A dilute three-dimensional Bose gas with three repulsive steps

Spinless bosons fill space, with ħ = mass = 1 and a pair potential v(r) that is 36 up to r = 0.4, 9 up to r = 0.5, 4 up to r = 1 and 0 beyond. We bound the ground-state energy per particle, e, in the thermodynamic limit, at the densities n = 0.00005, n = 10⁻⁷, n = 2×10⁻¹⁰ and n = 5×10⁻¹³.

Bounds on e are rounded outwards (lower ones down, upper ones up), and the gaps between them come from the printed numbers. Each k² is rounded down.

Solve ∇²f = vf outwards, with sinh(κr)/r and cosh(κr)/r, κ = √v: κ = 6 gives f′/f = 3.600 at r = 0.4, κ = 3 gives f′/f = 2.380 at r = 0.5 and κ = 2 gives f′/f = 1.213 at r = 1. Matching 1 − a/r gives the scattering length a = 1.213/2.213 = 0.5481. Energies marked * are in units of the dilute limit, 2πna. The mean field would give e* ≤ 3.864.

Dyson's lemma. If −∇²f + vf = k²f has f > 0 and f′ ≥ 0 up to R, then integrating along rays in the other particles' Voronoi cells gives H ≥ k²X/2, where X counts the particles with a neighbour within R. The others form a packing, so their share is at most √2/(nR³) (Hales), and e ≥ k²(1 − share)/2.

From above, take such an f with f′(b) just above 0, scaled to 1 from b on. Its product over pairs has e = (n/2)∫g(v − ½∇²ln f) (Jackson–Feenberg). The bracket is nonnegative, and as f ≤ 1 the pair distribution obeys g ≤ f²/(1 − h)², with h = n∫(1 − f²). So e ≤ e₂/(1 − h)², where e₂ = (n/2)∫(f′² + vf²).

Quantity | n = 0.00005 | n = 10⁻⁷ | n = 2×10⁻¹⁰ | n = 5×10⁻¹³
na³ | 8.23×10⁻⁶ | 1.65×10⁻⁸ | 3.29×10⁻¹¹ | 8.23×10⁻¹⁴
R | 38 | 310 | 2600 | 19000
k² | 0.0000307 | 5.53×10⁻⁸ | 9.35×10⁻¹¹ | 2.39×10⁻¹³
packed share | 0.5155 | 0.475 | 0.402 | 0.4124
e* ≥ | 0.0431 | 0.0421 | 0.0405 | 0.0407
b | 15 | 100 | 800 | 6000
h | 0.0158 | 0.001382 | 0.000177 | 0.0000248
e₂* | 1.0455 | 1.006613 | 1.0008 | 1.0001
e* ≤ | 1.0794 | 1.0095 | 1.0012 | 1.0002

Cells (Lieb–Yngvason). In Neumann cells of side ℓ, keep a share η of the kinetic energy, with gap Δ = ηπ²/(2ℓ²), and turn the rest into UX, with U = (1 − η)k²/2. In the constant state |0⟩ of p particles, let q be the chance that a pair is within R, and q₀ ≤ 1 its value without walls. Then ⟨X⟩ ≥ x = p(q/q₀)(1 − (1 − q₀)^(p−1)), and counting pairs gives ⟨X²⟩/⟨X⟩ ≤ w = min(p, p(p − 1)q[2 + (p − 2)(4q₀ + (p − 3)q)]/x). Since X ≥ X|0⟩⟨0|X/⟨X⟩, the cell's energy Eₚ is at least the smaller root of E² − (Δ + Uw)E + ΔUx, and E₁ = 0. If Eₚ ≥ μp − c up to a p at which Eₚ ≥ μp, superadditivity extends that to all p, and e ≥ μ − c/(nℓ³). The tables show a few p, and their x, w and Eₚ* use unrounded inputs.

n = 0.00005: ℓ = 35, R = 15, k² = 0.00052 and η = 0.28 give Δ* = 6.55, U* = 1.09 and q = 0.1929. Take μ* = 0.32351.
p | 2 | 4 | 6
x | 0.3857 | 1.635 | 3.035
w | 2.000 | 4.000 | 6.000
Eₚ* | 0.32712 | 1.2007 | 1.9414
Eₚ* − μ*p | −0.3199 | −0.09334 | 0.00034
The worst of all p ≤ 6 is p = 1, so e* ≥ 0.32351 − 0.32351/2.14375, which certifies 0.172.

n = 10⁻⁷: ℓ = 340, R = 86, k² = 0.00000261 and η = 0.23 give Δ* = 28.5, U* = 2.92 and q = 0.05011. Take μ* = 0.6127.
p | 2 | 3 | 10 | 17
x | 0.1002 | 0.2905 | 3.462 | 8.479
w | 2.000 | 2.351 | 9.087 | 17.00
Eₚ* | 0.2445 | 0.6970 | 5.858 | 10.42
Eₚ* − μ*p | −0.9809 | −1.1411 | −0.269 | 0.0041
The worst of all p ≤ 17 is p = 3, so e* ≥ 0.6127 − 1.1411/3.9304, which certifies 0.322.

n = 2×10⁻¹⁰: ℓ = 3800, R = 540, k² = 1.04×10⁻⁸ and η = 0.17 give Δ* = 84.3, U* = 6.27 and q = 0.01019. Take μ* = 0.9670.
p | 2 | 5 | 10 | 20 | 30
x | 0.02038 | 0.2002 | 0.8742 | 3.481 | 7.523
w | 2.000 | 2.246 | 3.100 | 6.657 | 13.02
Eₚ* | 0.1113 | 1.087 | 4.662 | 16.84 | 29.05
Eₚ* − μ*p | −1.8227 | −3.748 | −5.008 | −2.5 | 0.04
The worst of all p ≤ 30 is p = 10, so e* ≥ 0.9670 − 5.008/10.9744, which certifies 0.510.

n = 5×10⁻¹³: ℓ = 36000, R = 3500, k² = 3.83×10⁻¹¹ and η = 0.1 give Δ* = 221, U* = 10.0 and q = 0.003442. Take μ* = 1.313.
p | 2 | 12 | 24 | 46 | 68
x | 0.006884 | 0.4457 | 1.822 | 6.554 | 13.85
w | 2.000 | 2.512 | 4.098 | 9.991 | 20.14
Eₚ* | 0.06321 | 4.074 | 16.41 | 54.38 | 92.94
Eₚ* − μ*p | −2.56279 | −11.682 | −15.102 | −6.018 | 3.656
The worst of all p ≤ 68 is p = 24, so e* ≥ 1.313 − 15.102/23.328, which certifies 0.665.

Result | n = 0.00005 | n = 10⁻⁷ | n = 2×10⁻¹⁰ | n = 5×10⁻¹³
e* ≥, cells reoptimized for Temple's Ux(Δ − Uw)/(Δ − Ux) | 0.152 | 0.289 | 0.492 | 0.658
best gap/upper bound | 84% | 68% | 49% | 34%